Magnetization steps of spins 1 on a sawtooth ring of 5 triangles

All 10 sites have spin s = 1. H = Σ J Sᵢ·Sⱼ over 15 bonds:
J = 1 on 1–2, 1–3, 1–9, 1–10, 2–3, 3–4, 3–5, 4–5, 5–6, 5–7, 6–7, 7–8, 7–9, 8–9, 9–10
Bound the lowest energy E(S) of each total spin. With M the total Sᶻ, which M are provably the ground state's in H − hM?

Bounds on E(S) are rounded outwards (lower ones down, upper ones up), and the largest ε is rounded up. Gaps, steps and percentages come from the printed numbers.

The polarized state has E(10) = 15×1 = 15. A magnon Σ uᵢS⁻ᵢ lowers this by ε if εuᵢ = Σⱼ J sⱼ(uᵢ − uⱼ). Here Σⱼ J sⱼ is 4 on {1,3,5,7,9} and 2 on {2,4,6,8,10}, which leads to ε(ε − 4)(ε⁴ − 13ε³ + 56ε² − 90ε + 45)² = 0. The largest ε is the top root of ε⁴ − 13ε³ + 56ε² − 90ε + 45, just under 5.7207 (2-fold). With each spin split into 2s spins 1/2, magnons are bosons whose hard cores and SᶻSᶻ repulsion (J > 0) only raise the energy, so E(10 − k) ≥ 15 − 5.7207k, and ε is the saturation field.

For S = 5, split H − 2M into solvable pieces, whose minima add up to a lower bound. S(A) sums the spins on the sites A. M′ is a piece's own M:
  0.5 S(1,2,3)² − M′ is least at spin 0: 0.5×0 − 1×0 = 0; likewise S(1,9,10)², S(3,4,5)², S(5,6,7)² and S(7,8,9)²
The pieces' fields total 2×1 = 2 on 1, 3, 5, 7, 9; 1 on 2, 4, 6, 8, 10. The field missing on single spins costs at most 5×1×1 = 5. Subtract the squares' s(s+1) terms, 15. The sum is −5 − 15 = −20, so at M = S, E(S) ≥ −20 + 2S.

A moment bound minimizes ⟨H⟩ requiring only ⟨O†O⟩ ≥ 0 for spin polynomials O of a given degree (at degree 3, scalars and vectors on connected sites), and that S² acts as S(S+1) in the moments used. From degree 2 it also uses two facts about a sector's lowest state: ⟨[H, Sᵢ·Sⱼ×Sₖ]⟩ = 0, and ⟨[O, [H, O]]⟩ ≥ 0 for O = Σ c Sᵢ·Sⱼ. At S = 5 the sizes are 7 (<0.1 s), 128 (<0.1 s) and 519 (0.3 s) moments. Certified bounds on E(S), with the pieces retuned for each S:
S | multiplets | magnons ≥ | pieces ≥ | degree 1 ≥ | degree 2 ≥ | degree 3 ≥ | trial ≤
9 | 9 | 9.279 | 9.000 | 0.212 | 8.965 | 9.270 | 9.280
8 | 45 | 3.558 | 3.000 | −4.134 | 3.684 | 3.914 | 4.083
7 | 155 | −2.163 | −2.000 | −7.751 | −0.846 | −0.613 | −0.348
6 | 405 | −7.883 | −6.000 | −10.636 | −4.615 | −4.398 | −4.169
5 | 837 | −13.604 | −10.000 | −12.789 | −7.621 | −7.403 | −7.264
4 | 1398 | −19.325 | −12.000 | −14.210 | −9.775 | −9.485 | −9.107
3 | 1890 | −25.045 | −14.000 | −14.909 | −11.179 | −10.838 | −10.420
2 | 2025 | −30.766 | −15.000 | −15.001 | −11.936 | −11.564 | −11.193
1 | 1585 | −36.487 | −15.000 | −15.001 | −12.190 | −11.810 | −11.450
0 | 603 | −42.207 | −15.000 | −15.001 | −12.170 | −11.858 | −11.692

Relative to the spectrum's width, about 15 + 11.692 = 26.692, the worst gaps to the trial energies are 114% for magnons (at S = 0), 14% for pieces (at S = 2), 34% for degree 1 (at S = 9), 2.8% for degree 2 (at S = 3) and 1.6% for degree 3 (at S = 3).

M = S is lowest wherever its trial energy − hS is below the lower bound − hS′ of every other spin S′. That proves these steps below saturation:
  M = 5 between h = −7.264 + 9.485 = 2.221 and −4.398 + 7.264 = 2.866
  M = 6 between h = −4.169 + 7.403 = 3.234 and −0.613 + 4.169 = 3.556
  M = 7 between h = −0.348 + 4.398 = 4.05 and 3.914 + 0.348 = 4.262
  M = 8 between h = 4.083 + 0.613 = 4.696 and 9.279 − 4.083 = 5.196
  M = 9 between h = 9.28 − 3.914 = 5.366 and 15 − 9.28 = 5.72
The widest of these, at 1/2 of the full M, spans 11% of the saturation field. The table leaves M = 0, 1, 2, 3 and 4 undecided.